Lower bounds from smaller clusters, for d p p̄ μ⁻

Four point charges move in continuous three-dimensional space, with H = Σ pᵢ²/2mᵢ + Σᵢ<ⱼ qᵢqⱼ/rᵢⱼ and ħ = 1. Particles 1 to 4 are d, p, p̄, μ⁻, with charges +1, +1, −1, −1 and masses 17.75, 8.88, 8.88, 1 in muon masses, so that energies are in muonic hartree. Only Coulomb forces act, and nothing decays. E is the bottom of the spectrum, at zero total momentum. Labels such as 13 name groups of particles. Bound E by splitting H.

Bounds are rounded outwards (lower ones down, upper ones up), with the hydrogen molecules' inverse masses and each ν in the sums over pairs rounded down. Gaps, and percentages of them, come from the printed numbers.

If H is split into pieces, E is at least the sum of their ground energies. An attraction −g/r with kinetic energy νk²/2, where the momentum k is conjugate to the separation, has the ground energy −g²/(2ν). An isolated pair has ν = 1/mᵢ + 1/mⱼ:
attracting pairs | g | ν | energy alone
13 | 1 | 1/17.75 + 1/8.88 | −2.959
14 | 1 | 1/17.75 + 1 | −0.4733
23 | 1 | 1/8.88 + 1/8.88 | −2.22
24 | 1 | 1/8.88 + 1 | −0.4494

Drop the repulsions (12, 34) and divide each particle's kinetic energy equally among its attractions. Rounded down, the pairs get ν₁₃ = 0.08447; ν₁₄ = 0.5281; ν₂₃ = 0.1126; ν₂₄ = 0.5563, so E ≥ −½[1/0.08447 + 1/0.5281 + 1/0.1126 + 1/0.5563] ≥ −12.206. Better, particle 1 gives all to 13; 2 gives all to 23; 3 gives 0.75 to 13 and 0.25 to 23; 4 gives 0.5 to 14 and 0.5 to 24. Then ν₁₃ = ν₂₃ = 0.1407; ν₁₄ = ν₂₄ = 0.5, and E ≥ −½[2 × 1/0.1407 + 2 × 1/0.5] ≥ −9.108.

At zero total momentum p₁ can be eliminated, and any combination Σcₙpₙ with cⱼ − cᵢ = 1 (and c₁ = 0) is conjugate to the separation of i and j. A semidefinite program picks
k₁₃ = 0.592p₂ + p₃ + 0.38p₄, ν₁₃ = 0.1552
k₁₄ = 0.057p₂ + 0.03p₃ + p₄, ν₁₄ = 0.551
k₂₃ = −0.745p₂ + 0.255p₃ − 0.216p₄, ν₂₃ = 0.1962
k₂₄ = −0.082p₂ − 0.016p₃ + 0.918p₄, ν₂₄ = 0.558
To three decimals, Σνk² is 0.169p₂² + 0.169p₃² + 1.053p₄² + 0.113p₂·p₃ + 0.112p₂·p₄ + 0.113p₃·p₄, and twice the kinetic energy is 0.169p₂² + 0.169p₃² + 1.056p₄² + 0.113p₂·p₃ + 0.113p₂·p₄ + 0.113p₃·p₄. Unrounded, the latter minus the former is positive semidefinite. So E ≥ −½[1/0.1552 + 1/0.551 + 1/0.1962 + 1/0.558] ≥ −7.574.

A triple can also keep part of a repulsion. Each takes a positive part of the kinetic form, which fixes its three ν (rounded here, with their shares of the isolated values; the rest of each is spent in triples that lack that pair). Its energy is at least inf (hφ)/φ for its Hamiltonian h and any φ > 0 (Barta). Here log φ is a polynomial of 255 terms in compactified distances, and Bernstein expansions verify the infimum. With optimized shares:
134: potential −0.3/r₁₃ − 0.79/r₁₄ + 0.71/r₃₄, with ν₁₃ = 0.05158 (31%), ν₁₄ = 0.34950 (33%), ν₃₄ = 0.19476 (18%). Its pair 14 alone would have −0.8928, and the triple is above −0.9031.
234: potential −0.14/r₂₃ − 0.52/r₂₄ + 0.29/r₃₄, with ν₂₃ = 0.04551 (20%), ν₂₄ = 0.42350 (38%), ν₃₄ = 0.23340 (21%). Its pair 24 alone would have −0.3192, and the triple is above −0.3228.
123: potential −0.7/r₁₃ − 0.86/r₂₃ + 0.89/r₁₂, with ν₁₃ = 0.1171 (69%), ν₂₃ = 0.1767 (78%), ν₁₂ = 0.0557 (33%). Its pair 13 alone would have −2.092, and the triple is above −2.1169.
124: potential −0.21/r₁₄ − 0.48/r₂₄ + 0.11/r₁₂, with ν₁₄ = 0.4563 (43%), ν₂₄ = 0.5158 (46%), ν₁₂ = 0.0018 (1.1%). Its pair 24 alone would have −0.2233, and the triple is above −0.2909.
So E ≥ −0.9031 − 0.3228 − 2.1169 − 0.2909 ≥ −3.634.

Alternatively, keep all six forces. At each distance R of its nuclei, a hydrogen molecule's electrons lie above the clamped curve W(R), which includes 1/R and is bounded below separately. Let −ε(s) be the resulting lower bound on the nuclear motion sk²/2 + W, so that ε(0) = 1.1746. Let 3 and 4 play the molecule's electrons, with an inverse mass of at least a = 0.1126, and keep only the relative motion of 1 and 2, whose inverse masses, rounded down, add up to ν = 0.16893. Scaling gives s = ν/a ≥ 1.5, and E ≥ −ε/a = −1.0118/0.1126 ≥ −8.986. Better, give a share θ of the whole potential to this molecule, with a = 0.1126, and the rest to a second, of opposite charges, in which 1 and 2 play the electrons, with inverse mass b = 0.05633. What is left lets the nuclei vibrate with s = (0.16893 − 2b)/a ≥ 0.49 and (1.1126 − 2a)/b ≥ 15. So E ≥ −1.0202θ²/a − 1.0118(1 − θ)²/b, whose maximum, near θ = 0.665, is at least −6.023. The value ε = 1.0118 isn't set by the well, but is all that is proved about W beyond R = 170.

From above, the separately calculated fragments 13 + 24 give E ≤ −3.408, which 200 correlated Gaussians don't improve. Relative to that energy:
pieces | E ≥ | gap | seconds
pairs, equal shares | −12.206 | 258% | –
pairs, tuned shares | −9.108 | 167% | –
pairs, mixed momenta | −7.574 | 122% | 0.04
triples | −3.634 | 6.6% | 150
one hydrogen molecule | −8.986 | 164% | –
two hydrogen molecules | −6.023 | 77% | –
Thus −3.634 ≤ E ≤ −3.408, from the row for triples. Triples close 95% of the gap that pairs leave.

The rest is uncertified. The triples' own trial energies add up to −3.589, so up to about 20% of their gap comes from bounding them, and the rest from the splitting. With the repulsions dropped, the best triples would give about −7.39. The last column is the loss, relative to |E|, of the best splitting without that triple and its copies.
triple | loss without it
134 | 14%
234 | 5.3%
123 | 66%
124 | 3.0%